Enclosing the natural occupation numbers of 1,4-dichlorobenzene

1,4-Dichlorobenzene, C₆H₄Cl₂, has the SMILES Clc1ccc(Cl)cc1, whose order numbers its heavy atoms. It is held planar, with these (y, z) in Å and their images under y → −y and z → −z: Cl1 (0, −3.11), C2 (0, −1.39), C3 (−1.21, −0.70). Hydrogens lie on the outer bisectors, with C–H = 1.09 Å. Ĥ is the Coulomb Hamiltonian of 10 π electrons (64 more are frozen) in 8 orbitals: π₁² π₂² π₃² π₄² π₅² of Hartree–Fock (RHF) in cc-pVDZ, and the 3 virtual π combinations closest to the STO-3G space. Its rounded integrals define a finite-basis problem, not the continuum one. Energies are in mEh, with totals counted from E(RHF) = −1148.560 Eh. The Fock levels are π₁ −568 (17% each on C2 and C5), π₂ −518 (37% each on Cl1 and Cl6), π₃ −454 (36% each on Cl1 and Cl6), π₄ −364, π₅ −335 (23% each on C2 and C5), π₆ 204 (32% each on C2 and C5), π₇ 209 and π₈ 431. Percentages are uncertified weights of orbitals on atoms and, below, of vectors in excitations i → a of the RHF determinant (only the largest are listed).

ψ is the lowest of 320 ¹Ag states (in D₂h), and n₁ ≥ … ≥ n₈ are the eigenvalues of its spin-summed one-electron density matrix. Given sharp floors L under its energy and β under the next level, bound them from the energies E and occupations of trial states φ: the normalized Møller–Plesset wavefunctions through a given order. Bounds are rounded outwards. Widths are taken from the printed bounds; other table entries, intermediate steps and diagnostics use unrounded values.

As an exception, sums of occupations come from their rounded bounds. The margin (±) from Weyl's inequality is rounded up.

The second ¹Ag level (22% π₃ → π₆), rounded down, is β = 301. A verified Cholesky factorization of Ĥ − β plus a rank-one term proves that only ψ lies below it (this step needs the whole matrix, and is not timed below). A converged Temple bound gives L ≈ −67.839495. By Eckart, the angle between φ and ψ has sin²θ ≤ (E − L)/(β − L). Half of any orbital's occupation is a probability, sin²α, and no measurement separates two states by more than their angle, so α moves by at most θ. By min–max this holds for each n_k.

Order 2 lies 4.7803 above L, so θ ≤ arcsin √(4.7803/368.839) ≈ 0.1141. Its n₆ = 0.0468 has α = 0.1536, so ψ's lies between 2 sin²(0.1536 − θ) and 2 sin²(0.1536 + θ), in [0.003, 0.140]. Its n₅ = 1.9543 has α = 1.4190, so ψ's lies between 2 sin²(1.4190 − θ) and 2 sin²(1.4190 + θ), in [1.861, 1.998]. Weyl's inequality with the trace distance gives only n₆ = 0.0468 ± 0.228, which does not even prove it positive. The last column divides by the uncertified true n₆ = 0.0802.
φ | dimension | ms to find φ | E − L | θ ≤ | true θ (uncertified) | n₅ of φ | of ψ | n₆ of φ | of ψ | width/n₆
RHF | 1 | <0.1 | 67.8 | 0.444 | 0.31 | 2 | [1.632, 2] | 0 | [0, 0.368] | 4.6
order 1 | 42 | 0.2 | 15.3 | 0.206 | 0.16 | 1.9749 | [1.804, 2] | 0.0257 | [0, 0.197] | 2.5
order 2 | 246 | 0.3 | 4.78 | 0.115 | 0.090 | 1.9543 | [1.861, 1.998] | 0.0468 | [0.003, 0.140] | 1.7
order 3 | 320 | 0.4 | 1.50 | 0.0638 | 0.049 | 1.9406 | [1.889, 1.977] | 0.0608 | [0.024, 0.113] | 1.1
order 4 | 320 | 0.4 | 0.445 | 0.0348 | 0.026 | 1.9319 | [1.904, 1.955] | 0.0695 | [0.046, 0.098] | 0.65
order 6 | 320 | 0.5 | 0.0317 | 0.00928 | 0.0065 | 1.9238 | [1.916, 1.931] | 0.0776 | [0.070, 0.085] | 0.19
order 8 | 320 | 0.5 | 0.00151 | 0.00203 | 0.0012 | 1.9216 | [1.9199, 1.9232] | 0.0799 | [0.0782, 0.0815] | 0.041

With order 8's θ ≤ 0.00203:
occupation | φ's natural orbital | in φ | α | in ψ
n₁ | 85% π₂ | 1.9998 | 1.5613 | [1.99973, 1.99989]
n₂ | 68% π₃ | 1.9995 | 1.5556 | [1.99941, 1.99966]
n₃ | 68% π₁ | 1.9655 | 1.4391 | [1.9644, 1.9666]
n₄ | 85% π₅ | 1.9217 | 1.3717 | [1.9201, 1.9234]
n₅ | 100% π₄ | 1.9216 | 1.3714 | [1.9199, 1.9232]
n₆ | 100% π₇ | 0.0799 | 0.2012 | [0.0782, 0.0815]
n₇ | 100% π₆ | 0.0794 | 0.2005 | [0.0777, 0.0810]
n₈ | 100% π₈ | 0.0326 | 0.1280 | [0.0315, 0.0337]

The weak occupations, from n₆ on, add up to [0.1874, 0.1962], while 10 less the others gives [0.1872, 0.1965]. Between 0.02 and 1.98, a common rule for choosing active orbitals, lie n₃ to n₈, and provably no others. Lowering L by 0.1 would widen n₆ to [0.067, 0.094], by 1 to [0.044, 0.126] and by 10 to [0.002, 0.255].